Handy–Bessis bounds for the well 2 cosh 2x + 10 cosh x

A particle on the whole line has H = p² + V, with V = 2 cosh 2x + 10 cosh x and ħ = 2m = 1. Bound the lowest level, E₀.

Bounds, including derived ones, are rounded outwards (lower ones down, upper ones up). Widths and widening factors come from the printed numbers.

In z = eˣ the potential is z² + 5z + 5z⁻¹ + z⁻², and a prime is d/dx = z d/dz. The lowest state has no node, so μₜ = ∫zᵗψ dx are the moments of a positive measure. For a test function h, (H − E)h = R with
  R = −h″ + (z² + 5z + 5z⁻¹ + z⁻² − E)h.
At E = E₀, ∫Rψ dx = 0. Taking h = zᵗ for any integer t gives
  μₜ₊₂ + 5μₜ₊₁ − [t² + E]μₜ + 5μₜ₋₁ + μₜ₋₂ = 0
With μ₀ = 1 and μ₋ₜ = μₜ, in terms of E and μ₁,
  μ₂ = 0.5E − 5μ₁
  μ₃ = −5 − 2.5E + 25μ₁ + Eμ₁
  μ₄ = 24 + 14.5E + 0.5E² − 150μ₁ − 10Eμ₁
  μ₅ = −165 − 102.5E − 5E² + 999μ₁ + 84Eμ₁ + E²μ₁
  μ₆ = 1234 + 780.5E + 47.5E² + 0.5E³ − 7515μ₁ − 735Eμ₁ − 15E²μ₁

Their Hankel matrix must be positive, also when weighted by z. Where that fails, some h has R > 0, which the integral above forbids at E₀. At E = 13,
  h = z² − 10z + 29.2 − 10z⁻¹ + z⁻²
  h″ = 4z² − 10z − 10z⁻¹ + 4z⁻²
  R = z⁴ − 5z³ − 37.8z² + 281z − 477.6 + 281z⁻¹ − 37.8z⁻² − 5z⁻³ + z⁻⁴
R is positive for z > 0, with minimum 0.80 at z ≈ 1.00. As h > 0 too, the local energy E + R/h exceeds E, and E₀ > 13 (Barta).
At E = 14.96,
  h = z⁶ − 30z⁵ + 380z⁴ − 2620z³ + 10700z² − 26160z + 36516 − 26160z⁻¹ + 10700z⁻² − 2620z⁻³ + 380z⁻⁴ − 30z⁻⁵ + z⁻⁶
  h″ = 36z⁶ − 750z⁵ + 6080z⁴ − 23580z³ + 42800z² − 26160z − 26160z⁻¹ + 42800z⁻² − 23580z⁻³ + 6080z⁻⁴ − 750z⁻⁵ + 36z⁻⁶
  R = z⁸ − 25z⁷ + 179.04z⁶ + 483.8z⁵ − 14313.8z⁴ + 91985.2z³ − 309876z² + 624813.6z − 786479.36 + 624813.6z⁻¹ − 309876z⁻² + 91985.2z⁻³ − 14313.8z⁻⁴ + 483.8z⁻⁵ + 179.04z⁻⁶ − 25z⁻⁷ + z⁻⁸
R is positive for z > 0, with minimum 16 at z ≈ 1.00. Also h > 0, so E₀ > 14.96.
At E = 18,
  h = z³ − 12z² + 53z − 92 + 53z⁻¹ − 12z⁻² + z⁻³
  h″ = 9z³ − 48z² + 53z + 53z⁻¹ − 48z⁻² + 9z⁻³
  R = z⁵ − 7z⁴ − 34z³ + 442z² − 1473z + 2162 − 1473z⁻¹ + 442z⁻² − 34z⁻³ − 7z⁻⁴ + z⁻⁵
R is positive for z > 0, with minimum 0.97 at z ≈ 0.525 and 1.91. Here h changes sign at z ≈ 0.416 and 2.40. Kept only where h < 0, so that hR < 0, the test function is a trial state of energy below E, so E₀ < 18.
At E = 15.24,
  h = z⁷ − 40z⁶ + 680z⁵ − 6400z⁴ + 36700z³ − 132700z² + 300840z − 406740 + 300840z⁻¹ − 132700z⁻² + 36700z⁻³ − 6400z⁻⁴ + 680z⁻⁵ − 40z⁻⁶ + z⁻⁷
  h″ = 49z⁷ − 1440z⁶ + 17000z⁵ − 102400z⁴ + 330300z³ − 530800z² + 300840z + 300840z⁻¹ − 530800z⁻² + 330300z⁻³ − 102400z⁻⁴ + 17000z⁻⁵ − 1440z⁻⁶ + 49z⁻⁷
  R = z⁹ − 35z⁸ + 415.76z⁷ − 945.4z⁶ − 22862.2z⁵ + 254096z⁴ − 1283588z³ + 3827708z² − 7245301.6z + 8941717.6 − 7245301.6z⁻¹ + 3827708z⁻² − 1283588z⁻³ + 254096z⁻⁴ − 22862.2z⁻⁵ − 945.4z⁻⁶ + 415.76z⁻⁷ − 35z⁻⁸ + z⁻⁹
R is positive for z > 0, with minimum 20 at z ≈ 0.647 and 1.54. Here h changes sign at z ≈ 0.263 and 3.80, so E₀ < 15.24.
The table has the best bounds found as more moments are used, each with an exactly checked h. Diagonalization guides the search for E. The interval's width is relative to the first excitation energy, E₁ − E₀ ≈ 6.55.

moments | matrix size | E₀ | width | seconds
z⁻² to z² | 3 | ≥ 11.9 | — | 0.01
z⁻³ to z³ | 4 | ≥ 11.9 | — | 0.02
z⁻⁴ to z⁴ | 5 | ≥ 13.7 | — | 0.02
z⁻⁵ to z⁵ | 6 | [13.7, 17.0] | 0.50 | 0.02
z⁻⁶ to z⁶ | 7 | [14.68, 17.0] | 0.35 | 0.02
z⁻⁷ to z⁷ | 8 | [14.68, 15.45] | 0.12 | 0.03
z⁻⁸ to z⁸ | 9 | [15.01, 15.45] | 0.067 | 0.03
z⁻¹⁰ to z¹⁰ | 11 | [15.109, 15.22] | 0.017 | 0.04
z⁻¹² to z¹² | 13 | [15.133, 15.161] | 0.0043 | 0.06
z⁻¹⁴ to z¹⁴ | 15 | [15.1403, 15.1474] | 0.0011 | 0.09
z⁻¹⁶ to z¹⁶ | 17 | [15.1420, 15.1441] | 3.2×10⁻⁴ | 0.1

With moments from z⁻⁸ to z⁸: leaving out the matrix weighted by z widens the interval to [11.0, 21.8], by a factor of 25.

Let E* be the lowest level for V = 2 cosh 2x + 5 cosh x. With test functions h,
  R = −h″ + (z² + 2.5z + 2.5z⁻¹ + z⁻² − E)h
  μₜ₊₂ + 2.5μₜ₊₁ − [t² + E]μₜ + 2.5μₜ₋₁ + μₜ₋₂ = 0
  μ₂ = 0.5E − 2.5μ₁
  μ₃ = −2.5 − 1.25E + 6.25μ₁ + Eμ₁
  μ₄ = 5.25 + 5.125E + 0.5E² − 28.125μ₁ − 5Eμ₁
At E = 9.6,
  h = z⁶ − 30z⁵ + 385z⁴ − 2720z³ + 11480z² − 29094z + 41652 − 29094z⁻¹ + 11480z⁻² − 2720z⁻³ + 385z⁻⁴ − 30z⁻⁵ + z⁻⁶
  h″ = 36z⁶ − 750z⁵ + 6160z⁴ − 24480z³ + 45920z² − 29094z − 29094z⁻¹ + 45920z⁻² − 24480z⁻³ + 6160z⁻⁴ − 750z⁻⁵ + 36z⁻⁶
  R = z⁸ − 27.5z⁷ + 264.4z⁶ − 717z⁵ − 5250z⁴ + 51130.5z³ − 193626z² + 409412.4z − 522369.2 + 409412.4z⁻¹ − 193626z⁻² + 51130.5z⁻³ − 5250z⁻⁴ − 717z⁻⁵ + 264.4z⁻⁶ − 27.5z⁻⁷ + z⁻⁸
R is positive for z > 0, with minimum 6.2 at z ≈ 0.431 and 2.32. Also h > 0, so E* > 9.6.
At E = 10.1,
  h = z⁵ − 26z⁴ + 280z³ − 1560z² + 4710z − 7234 + 4710z⁻¹ − 1560z⁻² + 280z⁻³ − 26z⁻⁴ + z⁻⁵
  h″ = 25z⁵ − 416z⁴ + 2520z³ − 6240z² + 4710z + 4710z⁻¹ − 6240z⁻² + 2520z⁻³ − 416z⁻⁴ + 25z⁻⁵
  R = z⁷ − 23.5z⁶ + 179.9z⁵ − 178.9z⁴ − 4602z³ + 27211z² − 69276z + 93493.4 − 69276z⁻¹ + 27211z⁻² − 4602z⁻³ − 178.9z⁻⁴ + 179.9z⁻⁵ − 23.5z⁻⁶ + z⁻⁷
R is positive for z > 0, with minimum 4.7 at z ≈ 0.611 and 1.64. Here h changes sign at z ≈ 0.277 and 3.61, so E* < 10.1.
Moments from z⁻¹⁶ to z¹⁶ put E* in [9.71978, 9.7211], and E* − E₀ in [−5.42432, −5.42090].